Casimir bounds for a Heisenberg magnet in a field on an infinite decorated chain of four sites per cell

Site i has spin sᵢ and spin vector Sᵢ (ħ = 1). H is the sum of h over all shifts of the site numbers by multiples of 4. Enclose the ground-state energy per cell, e₀, for
  h = 2S₁·S₄ + 3S₂·S₃ + S₂·S₆ + 2S₂·S₇ + S₃·S₄ + 2S₃·S₆ + 3S₄·S₅ + 2S₄·S₈ − 11(S₁ᶻ + S₂ᶻ + S₃ᶻ + S₄ᶻ), with spin 1/2 on site 1; 1 on sites 2, 3 and 4

Bounds are rounded outwards (lower ones down, upper ones up). Percentages come from the rounded numbers as printed.

Giving each term its own lowest eigenvalue, e₀ ≥ −131/2. Larger blocks can do better, and the addition of angular momenta solves some of them. Translates of a term count as the same term.

If the spins of two groups of sites add up to p ≥ q, the scalar product of their spin vectors is at least −q(p + 1). Two groups of sites whose spins add up to p and q have, at total spin S, a scalar product of at least [S(S+1) − p(p+1) − q(q+1)]/2. When a block's field μ equals one of its allowed values of S, S(S+1)/2 − μS is least there. Allowing single bonds to take shares of the field, write h as the sum of the left sides in
  (7/2)(−S₁ᶻ) ≥ −7/4
  3[S₅·S₄ − (3/2)(S₄ + S₅)ᶻ] ≥ 3[(15/4 − 3/4 − 2)/2 − 9/4] = −21/4
  2[S₁·S₄ − (3/2)(S₁ + S₄)ᶻ] ≥ 2[(15/4 − 3/4 − 2)/2 − 9/4] = −7/2
  S₆·S₂ − (S₂ + S₆)ᶻ ≥ (2 − 2·2)/2 − 1 = −2
  2[S₆·S₃ − (S₃ + S₆)ᶻ] ≥ 2[(2 − 2·2)/2 − 1] = −4
  S₂·S₃ − (S₂ + S₃)ᶻ ≥ −2
  2[S₂·S₃ − 2(S₂ + S₃)ᶻ] ≥ 2[(6 − 2·2)/2 − 4] = −6
  2[S₂·S₇ − (S₂ + S₇)ᶻ] ≥ −4
  S₃·S₄ − 2(S₃ + S₄)ᶻ ≥ (6 − 2·2)/2 − 4 = −3
  (5/4)S₈·S₄ ≥ −(5/4)·1·2 = −5/2
  (3/4)[S₈·S₄ − (S₄ + S₈)ᶻ] ≥ (3/4)[(2 − 2·2)/2 − 1] = −3/2
The shared terms add up: −7/2 − 3·(3/2) − 2·(3/2) = −11 for S₁ᶻ; −3·(3/2) − 2·(3/2) − 1·2 − (3/4)·2 = −11 for S₄ᶻ; −1·2 − 2 − 1 − 2·2 − 2 = −11 for S₂ᶻ; −2 − 1 − 2·2 − 2 − 1·2 = −11 for S₃ᶻ; 1 + 2 = 3 for S₂·S₃; 5/4 + 3/4 = 2 for S₄·S₈. So e₀ ≥ −71/2 = −35.5.

Allowing stars (a site with some of its neighbours), write h as the sum of the left sides in
  S₆·S₂ − (S₂ + S₆)ᶻ ≥ −2
  S₆·S₃ − (S₃ + S₆)ᶻ ≥ −2
  (3/2)[S₂·S₃ − (S₂ + S₃)ᶻ] ≥ (3/2)[(2 − 2·2)/2 − 1] = −3
  (5/4)[S₂·(S₃ + S₇) − 2(S₂ + S₃ + S₇)ᶻ] ≥ (5/4)[(6 − 2 − 6)/2 − 4] = −25/4
  (3/4)[S₇·(S₂ + S₁₀) − 2(S₂ + S₇ + S₁₀)ᶻ] ≥ (3/4)[(6 − 2 − 6)/2 − 4] = −15/4
  (1/4)[S₃·(S₂ + S₆) − 2(S₂ + S₃ + S₆)ᶻ] ≥ (1/4)[(6 − 2 − 6)/2 − 4] = −5/4
  S₄·(S₃ + S₅) − (3/2)(S₃ + S₄ + S₅)ᶻ ≥ (15/4 − 2 − 15/4)/2 − 9/4 = −13/4
  (5/4)[S₈·(S₄ + S₅ + S₉) − 2(S₄ + S₅ + S₈ + S₉)ᶻ] ≥ −25/4
  (3/4)[S₈·(S₄ + S₅ + S₉) − 3(S₄ + S₅ + S₈ + S₉)ᶻ] ≥ (3/4)[(12 − 2 − 6)/2 − 9] = −21/4
Here −1·2 − 1 − 3/2 − (5/4)·2 − (3/4)·4 − (1/4)·4 = −11 for S₂ᶻ; 1 + 3/4 + 1/4 = 2 for S₃·S₆; −1 − 3/2 − (5/4)·4 − (3/4)·2 − (1/4)·2 − 1·(3/2) = −11 for S₃ᶻ; 3/2 + 5/4 + 1/4 = 3 for S₂·S₃; 5/4 + 3/4 = 2 for S₂·S₇, S₄·S₈, S₁·S₄; 1 + 5/4 + 3/4 = 3 for S₄·S₅; −1·(3/2) − (5/4)·4 − (3/4)·6 = −11 for S₄ᶻ, S₁ᶻ. So e₀ ≥ −33.

Over all pairs of a group with total spin S, Σ Sᵢ·Sⱼ = [S(S+1) − Σ sᵢ(sᵢ+1)]/2. Allowing fully connected groups, write h as the sum of the left sides in
  (19/4)(−S₁ᶻ) ≥ −19/8
  (1/2)[S₆·S₃ − (S₃ + S₆)ᶻ] ≥ (1/2)[(2 − 2·2)/2 − 1] = −1
  (1/2)[S₆·(S₃ + S₇) − 2(S₃ + S₆ + S₇)ᶻ] ≥ (1/2)[(6 − 2 − 6)/2 − 4] = −5/2
  (3/4)[S₂·(S₃ + S₇) − 2(S₂ + S₃ + S₇)ᶻ] ≥ −15/4
  (1/4)[S₇·(S₂ + S₁₀) − 2(S₂ + S₇ + S₁₀)ᶻ] ≥ −5/4
  (3/4)[S₃·(S₂ + S₆) − 2(S₂ + S₃ + S₆)ᶻ] ≥ −15/4
  S₄·(S₃ + S₅) − (3/2)(S₃ + S₄ + S₅)ᶻ ≥ −13/4
  S₂·S₆ + S₂·S₇ + S₆·S₇ − 2(S₂ + S₆ + S₇)ᶻ ≥ (6 − 3·2)/2 − 4 = −4
  (1/4)[S₄·S₅ + S₄·S₈ + S₅·S₈ − (3/2)(S₄ + S₅ + S₈)ᶻ] ≥ (1/4)[(15/4 − 2·2 − 3/4)/2 − 9/4] = −11/16
  (7/4)[S₄·S₅ + S₄·S₈ + S₅·S₈ − (5/2)(S₄ + S₅ + S₈)ᶻ] ≥ (7/4)[(35/4 − 2·2 − 3/4)/2 − 25/4] = −119/16
Here −19/4 − 1·(3/2) − (1/4)·(3/2) − (7/4)·(5/2) = −11 for S₁ᶻ; 1/2 + 1/2 + 1/4 + 3/4 = 2 for S₃·S₆; −1/2 − (1/2)·2 − (3/4)·2 − (1/4)·4 − (3/4)·4 − 1·4 = −11 for S₂ᶻ; −1/2 − (1/2)·4 − (3/4)·4 − (1/4)·2 − (3/4)·2 − 1·(3/2) − 1·2 = −11 for S₃ᶻ; 1/2 + 3/4 + 3/4 + 1 = 3 for S₂·S₃; 3/4 + 1/4 + 1 = 2 for S₂·S₇; 1 + 1/4 + 7/4 = 3 for S₄·S₅; −1·(3/2) − (1/4)·3 − (7/4)·5 = −11 for S₄ᶻ; 1/4 + 7/4 = 2 for S₄·S₈, S₁·S₄. So e₀ ≥ −30.

Allowing bipartite blocks (two groups with every bond between them), write h as the sum of the left sides in
  (17/4)(−S₁ᶻ) ≥ −17/8
  (1/8)[S₆·(S₃ + S₁₁) − 2(S₃ + S₆ + S₁₁)ᶻ] ≥ (1/8)[(6 − 2 − 6)/2 − 4] = −5/8
  (3/8)[S₇·(S₂ + S₁₀) − 2(S₂ + S₇ + S₁₀)ᶻ] ≥ (3/8)[(6 − 2 − 6)/2 − 4] = −15/8
  S₄·(S₃ + S₅) − (5/2)(S₃ + S₄ + S₅)ᶻ ≥ (35/4 − 2 − 15/4)/2 − 25/4 = −19/4
  (1/2)[S₂·S₃ + S₂·S₆ + S₃·S₆ − 2(S₂ + S₃ + S₆)ᶻ] ≥ (1/2)[(6 − 3·2)/2 − 4] = −2
  (1/2)[S₂·S₆ + S₂·S₇ + S₆·S₇ − 2(S₂ + S₆ + S₇)ᶻ] ≥ −2
  (3/4)[S₄·S₅ + S₄·S₈ + S₅·S₈ − (3/2)(S₄ + S₅ + S₈)ᶻ] ≥ (3/4)[(15/4 − 2·2 − 3/4)/2 − 9/4] = −33/16
  (5/4)[S₄·S₅ + S₄·S₈ + S₅·S₈ − (5/2)(S₄ + S₅ + S₈)ᶻ] ≥ (5/4)[(35/4 − 2·2 − 3/4)/2 − 25/4] = −85/16
  (3/8)[(S₂ + S₆)·(S₃ + S₇) − 2(S₂ + S₃ + S₆ + S₇)ᶻ] ≥ (3/8)[(6 − 2·6)/2 − 4] = −21/8
  (5/8)[(S₂ + S₆)·(S₃ + S₇) − 3(S₂ + S₃ + S₆ + S₇)ᶻ] ≥ (5/8)[(12 − 2·6)/2 − 9] = −45/8
Here −17/4 − 1·(5/2) − (3/4)·(3/2) − (5/4)·(5/2) = −11 for S₁ᶻ; 1/8 + 3/8 + 1/2 + 3/8 + 5/8 = 2 for S₃·S₆, S₂·S₇; −(1/8)·2 − (3/8)·4 − (1/2)·4 − (1/2)·4 − (3/8)·4 − (5/8)·6 = −11 for S₂ᶻ; −(1/8)·4 − (3/8)·2 − 1·(5/2) − (1/2)·2 − (1/2)·2 − (3/8)·4 − (5/8)·6 = −11 for S₃ᶻ; 1 + 3/4 + 5/4 = 3 for S₄·S₅; −1·(5/2) − (3/4)·3 − (5/4)·5 = −11 for S₄ᶻ; 1/2 + 1/2 + (3/8)·2 + (5/8)·2 = 3 for S₂·S₃; 1/2 + 1/2 = 1 for S₂·S₆; 3/4 + 5/4 = 2 for S₄·S₈, S₁·S₄. So e₀ ≥ −29.

For an upper bound, take coherent spins in a plane that contains the field, with sites 1 to 4 at 0°, 330°, 30°, 0° from the field in every cell. Each bond gives its coupling times sᵢsⱼ times a cosine, and each site its field term with sᵢ times a cosine. Leaving out any zeros, ⟨h⟩ = 1 + 3·(1/2) + 1 + 2·(1/2) + √3/2 + 2·(1/2) + 3/2 + 2 − 11/2 − 11·(√3/2) − 11·(√3/2) − 11 = −15/2 − 21√3/2 ≤ −25.6865.

Hence −29 ≤ e₀ ≤ −25.6865, a gap of 13% of the trial energy's depth below the spectrum's mean (at 0).